Stretching zero-point energy of AlOH

Consider the 2 bonds of AlOH, leaving out all other motion: 1 is Al–O (1.681 Å, a = 1.84 Å⁻¹); 2 is O–H (0.952 Å, a = 2.32 Å⁻¹). With Δrᵢ a bond's extension and aᵢ its Morse parameter, let xᵢ = aᵢΔrᵢ ∈ ℝ, pᵢ = −i∂/∂xᵢ and yᵢ = 1 − exp(−xᵢ). Wilson's kinetic matrix and B3LYP/def2-TZVPP force constants, rounded and without couplings under 0.4%, give symmetric matrices g and f. In cm⁻¹, H = p·gp + y·fy, with

p·gp = 5.68p₁² + 95.7p₂² − 9p₁p₂,
y·fy = 31700y₁² + 41500y₂² − 660y₁y₂.

Bound its lowest eigenvalue E. All claims are about this model, not about experiment.

Bounds, including any figure marked "at least" or "at most", are rounded outwards (lower ones down, upper ones up); within lower bounds, ε and d·η/2 are rounded up, and the bonds' energies down, while the full N is shrunk slightly. The percentages below come from the printed numbers.

Uncoupled, each bond would be a Morse oscillator with energy √(gᵢᵢfᵢᵢ) − gᵢᵢ/4, in all 422.910 + 1968.950 = 2391.860. Since |2gᵢⱼpᵢpⱼ| ≤ ε(gᵢᵢpᵢ² + gⱼⱼpⱼ²) for ε = |gᵢⱼ|/√(gᵢᵢgⱼⱼ), and likewise for f, paying for the cross terms leaves the shares (0.806, 0.806) of the gᵢᵢ and (0.99, 0.99) of the fᵢᵢ. So E ≥ 377.89 + 1760.9 = 2138.79, and with one quantum in bond 1 the next level is at least 2887.72.

Completing a square with any vector field F(x) gives p·gp ≥ div F − F·g⁻¹F. Take F = N(y − η) for a matrix N with diagonal d, so that div F = Σdᵢ(1 − yᵢ), and put η = f⁻¹d/2. What remains is a quadratic form, and

E ≥ tr N − d·η/2 whenever f − Nᵀg⁻¹N ⪰ 0.

For N = diag(329.9, 1889.6) that matrix has the pivots 11800, 1.46, and E ≥ 2219.5 − 22.45. The choice N = √(gf) makes the matrix vanish. Its trace is half the sum of the harmonic frequencies 831.6, 3990.8, which before their rounding is at least 2411.219. It has d = (419.39, 1991.83) and η = (0.00687, 0.0241), whose unrounded values give d·η/2 ≤ 25.394. A rounded version that passes the test exactly is N = [419.39, −78.23; −72.26, 1991.81], which gives 2385.806.

From above, take the product of exp(−bᵢ(1 − mᵢ)xᵢ + bᵢyᵢ), with b = (74.71, 20.82) and means ⟨y⟩ = m = (0.00694, 0.0241). Its energy is 1182.93 (kinetic) + 1183.30 (variances) + 25.52 (m·fm). Ritz's method multiplies it by polynomials in y. Each distance below is to the best opposite bound, 2385.84253 or 2385.84305, relative to the anharmonic correction 25.394.

method | bound | distance | time
N diagonal | ≥ 2197.05 | 743% | 20 ms
N full (4 entries) | ≥ 2385.825 | 0.071% | 2 ms
degree 0 (1 function) | ≤ 2391.8 | 23% | 10 ms
degree 2 (6 functions) | ≤ 2385.97 | 0.50% | 10 ms
degree 4 (15 functions) | ≤ 2385.8444 | 0.0074% | 10 ms
degree 6 (28 functions) | ≤ 2385.84305 | 0.0020% | 10 ms

Temple's inequality, with the variance 0.2559 at degree 6 and the next level's bound 2887.72, gives E ≥ 2385.84253. That beats the full N. So 2385.84253 ≤ E ≤ 2385.84305 for AlOH, and the uncoupled value is too high by at least 6.0.

Relative to the diagonal, bonds 1 and 2 are coupled by −0.193 in g and −0.009 in f, and their y's have correlation −0.071 in the Ritz state. Ignoring it costs at most 190 from below (N diagonal) and at most 6.0 from above (a product).

For other masses, recalculate the full N, and the Ritz value at degree 6 with b and m adapted to the new g. A deuteron on bond 2 makes g₂₂ = 50.72 and 1850.071 ≤ E ≤ 1850.104.

Gaps and ratios use the printed bounds unless stated. Intermediate decimals and uncertified values are each rounded from full precision. The final lower bound is from Temple's inequality. The rounded N that is printed proves less.